Four estimates tested against bounds for hard-core bosons on a graph of six sites and eight bonds

The bonds ⟨ij⟩ are 1–2, 1–3, 1–4, 2–3, 2–4, 3–4, 4–5, 5–6. N bosons, at most one to a site, have H = Σ [V nᵢnⱼ − t(bᵢ†bⱼ + bⱼ†bᵢ)]. On which side of the lowest eigenvalue E₀ do the usual estimates from three moments of a state φ fall?
  (a) N = 3; t = 1; V = 8; φ is built from a configuration of lowest energy
  (b) N = 3; t = 1; V = −1; φ is spread over all configurations

Bounds are rounded outwards (lower ones down, upper ones up), while estimates and Ritz values are rounded to the nearest. Percentages come from the rounded numbers as printed.

(a) No off-diagonal element is positive, so by Perron–Frobenius some ground state is nonnegative and has every symmetry. Up to the site permutations (1 2 3) and (1 2), the amplitudes (with their weights) are ψ₁ on 111000 (1), ψ₂ on 110100 (3), ψ₃ on 110010 (3), ψ₄ on 110001 (3), ψ₅ on 100110 (3), ψ₆ on 100101 (3), ψ₇ on 100011 (3), ψ₈ on 000111 (1). The weight w counts the configurations that share an amplitude. H is symmetric for the squared norm Σ wψ², and ⟨H⟩ = Σ wψ(Hψ)/Σ wψ². On the amplitudes, H acts as
  (Hψ)₁ = 24ψ₁ − 3ψ₂
  (Hψ)₂ = −ψ₁ + 22ψ₂ − ψ₃
  (Hψ)₃ = −ψ₂ + 6ψ₃ − ψ₄ − 2ψ₅
  (Hψ)₄ = −ψ₃ + 6ψ₄ − 2ψ₆
  (Hψ)₅ = −2ψ₃ + 14ψ₅ − ψ₆
  (Hψ)₆ = −2ψ₄ − ψ₅ + 6ψ₆ − ψ₇
  (Hψ)₇ = −ψ₆ + 6ψ₇ − ψ₈
  (Hψ)₈ = −3ψ₇ + 16ψ₈

φ = (0, 0, 1, 0, 0, 0, 0, 0) has Hφ = (0, −1, 6, −1, −2, 0, 0, 0) and H²φ = (3, −28, 42, −12, −40, 4, 0, 0). Its means of H, H² and H³ are 18/3, 126/3, 1116/3, so its energy is η = 6, with variance σ² = 6 and third central moment κ = 48. In the span of φ and Hφ, the Ritz values are η + y ± √(y² + σ²) with y = κ/(2σ²), here 10 ± √(16 + 6) ≈ 5.310, 14.690, and φ's squared overlap with the lower state is p = [1 + y/√(y² + σ²)]/2 ≈ 0.926.

For any positive ψ, the lowest level is a weighted average of the entry-by-entry ratios Hψ/ψ, as the overlap of ψ with that nonnegative ground state shows. So the least ratio is a lower bound (Barta), while ⟨H⟩ is an upper bound. ψ = (1, 2, 30, 54, 11, 55, 24, 6) gives Hψ = (18, 13, 102, 184, 39, 187, 83, 24), with ratios of about 18, 6.5, 3.4, 3.41, 3.55, 3.4, 3.46, 4. The least gives E₀ ≥ 17/5 = 3.4, and ⟨H⟩ = (18 + 78 + 9180 + 29808 + 1287 + 30855 + 5976 + 144)/(1 + 12 + 2700 + 8748 + 363 + 9075 + 1728 + 36) ≤ 3.4129.

Hence 3.4 ≤ E₀ ≤ 3.4129, a gap of 0.28% of the trial energy's depth below the best unsymmetrized configuration (at 8). Numerically (uncertified) E₀ ≈ 3.4119, so the lower bound has 92% of the slack.

Set against that enclosure, the estimates from φ (with the Ritz values and p unrounded) are
  Weinstein, η − σ: 3.551, above E₀
  Temple, η − σ²/(β − η) with the upper Ritz value for β: 5.310, above E₀
  Davidson, which multiplies the lower Ritz value's gain on η by 2 − p: 5.259, above E₀
  connected moments, η − σ⁴/κ: 5.250, above E₀
Temple's formula has returned the lower Ritz value, an upper bound: it needs a β that is at most the second level. Weinstein's interval η ± σ always holds some level, but here not the lowest.

(b) Now
  (Hψ)₁ = −3ψ₁ − 3ψ₂
  (Hψ)₂ = −ψ₁ − 5ψ₂ − ψ₃
  (Hψ)₃ = −ψ₂ − 3ψ₃ − ψ₄ − 2ψ₅
  (Hψ)₄ = −ψ₃ − 3ψ₄ − 2ψ₆
  (Hψ)₅ = −2ψ₃ − 4ψ₅ − ψ₆
  (Hψ)₆ = −2ψ₄ − ψ₅ − 3ψ₆ − ψ₇
  (Hψ)₇ = −ψ₆ − 3ψ₇ − ψ₈
  (Hψ)₈ = −3ψ₇ − 2ψ₈

φ = (1, 1, 1, 1, 1, 1, 1, 1) has Hφ = (−6, −7, −7, −6, −7, −7, −5, −5) and H²φ = (39, 48, 48, 39, 49, 45, 27, 25). Its means of H, H² and H³ are −128/20, 832/20, −5456/20, so η = −32/5, with σ² = 16/25 and κ = 204/125. The Ritz values are −41/8 ± √(2601/1600 + 16/25) ≈ −6.630, −3.620, and p ≈ 0.924.

ψ = (49, 60, 54, 34, 53, 36, 12, 8) gives Hψ = (−327, −403, −362, −228, −356, −241, −80, −52), with ratios of about −6.67, −6.72, −6.70, −6.71, −6.72, −6.69, −6.67, −6.5. The least gives E₀ ≥ −356/53 ≥ −6.7170, and ⟨H⟩ = (−16023 − 72540 − 58644 − 23256 − 56604 − 26028 − 2880 − 416)/(2401 + 10800 + 8748 + 3468 + 8427 + 3888 + 432 + 64) ≤ −6.7068.

Hence −6.7170 ≤ E₀ ≤ −6.7068, a gap of 0.28% of the trial energy's depth below the best unsymmetrized configuration (at −3). Numerically E₀ ≈ −6.7070, so the lower bound has 98% of the slack.

Set against that enclosure, the estimates from φ (with the Ritz values and p unrounded) are
  Weinstein: −7.200, below E₀
  Temple: −6.630, above E₀
  Davidson: −6.648, above E₀
  connected moments: −6.651, above E₀